A two-dimensional electron and a repulsive charge in a magnetic field and a parabolic dot, with a flux line: moment bounds

In effective atomic units H = ½(p + A)² + (9/32)r² + 1/r in the continuum plane, with A_φ = r + (1/3)/r and no spin. Enclose E, the lowest level that goes as e^(imφ) with m = −3 and vanishes at the origin.

Bounds are rounded outwards (lower ones down, upper ones up). Gaps and percentages come from the printed numbers.

The radial potential is (32/9)/r² + 1/r − 8/3 + 0.78125r². Without the charge, the lowest radial function is g = r^(8/3) exp(−0.625r²), at 23/12. Write E = 23/12 − b. Then b < 0, and g as a trial gives b ≥ −0.654 > −1.25.

The true radial function ψ is positive, so μⱼ = ∫rʲgψ dr are moments of a positive measure. Testing the equation against rʲg gives (b + 1.25j)μⱼ₊₁ = −μⱼ + ½j(j + 16/3)μⱼ₋₁. From μ₀ = 1,
  μ₁ = −1/b
  μ₂ = (−μ₁ + (19/6)μ₀)/(b + 1.25) = (12 + 38b)/[3b(5 + 4b)]
  μ₃ = (−μ₂ + (22/3)μ₁)/(b + 2.5) = (−244 − 252b)/[3b(5 + 4b)(5 + 2b)]
  μ₄ = (−μ₃ + (25/2)μ₂)/(b + 3.75) = (3976 + 11708b + 3800b²)/[3b(5 + 4b)(5 + 2b)(15 + 4b)]
  μ₅ = (−μ₄ + (56/3)μ₃)/(b + 5) = (−216888 − 301460b − 67848b²)/[9b(5 + 4b)(5 + 2b)(15 + 4b)(5 + b)]
  μ₆ = (−μ₅ + (155/6)μ₄)/(b + 6.25) = (7030352 + 20585800b + 9790872b² + 1178000b³)/[9b(5 + 4b)(5 + 2b)(15 + 4b)(5 + b)(25 + 4b)]

So every Hankel determinant of the moments is positive. Each is cleared of positive factors here, and solved within the interval left so far.
  μ₀μ₂ − μ₁²: −15 + 38b² > 0, so b ≤ −0.62828.
  μ₁μ₃ − μ₂²: 735 + 465b − 1505b² − 722b³ > 0, so b ≥ −0.64680.
  3×3, from μ₀ to μ₄: −366750 + 363375b + 3025500b² + 716700b³ − 4661680b⁴ − 3487568b⁵ − 646912b⁶ > 0, so b ≤ −0.64009.
  3×3, from μ₁ to μ₅: 450321750 + 1309116375b + 622251300b² − 1949931750b³ − 3392228840b⁴ − 2115250552b⁵ − 564212720b⁶ − 53786112b⁷ > 0, so b ≥ −0.64051.

To illustrate, take b a little off the final result. At b = −0.65, μ₁ to μ₃ are 1.53846, 2.71368 and 4.63155, and the matrix from μ₁ has pivots 1.54 and −0.16. At b = −0.63, μ₁ to μ₄ are 1.58730, 2.54736, 4.86249 and 8.64729, and the matrix from μ₀ has pivots 1.00, 0.0278 and −22. So both are excluded.

Exact root isolation continues this, with abs(b) taken at the last upper bound:
last moment | degree in b | b ≥ | b ≤ | gap/abs(b) | seconds
μ₂ | 2 | −0.654 | −0.628 | 0.041 | <0.001
μ₃ | 3 | −0.647 | −0.628 | 0.030 | 0.001
μ₄ | 6 | −0.6468 | −0.6400 | 0.011 | 0.003
μ₅ | 7 | −0.64051 | −0.64009 | 6.6e-4 | 0.003
μ₆ | 12 | −0.64051 | −0.64034 | 2.7e-4 | 0.005
μ₇ | 14 | −0.640355 | −0.640340 | 2.3e-5 | 0.007
μ₈ | 20 | −0.6403546 | −0.6403490 | 8.7e-6 | 0.01
μ₉ | 22 | −0.64034964 | −0.64034905 | 9.2e-7 | 0.02
So 2.55701571 ≤ E ≤ 2.55701631. First-order theory gives b ≈ −√1.25·Γ(19/6)/Γ(11/3) ≈ −0.6535, which overstates the repulsion by 2.1%.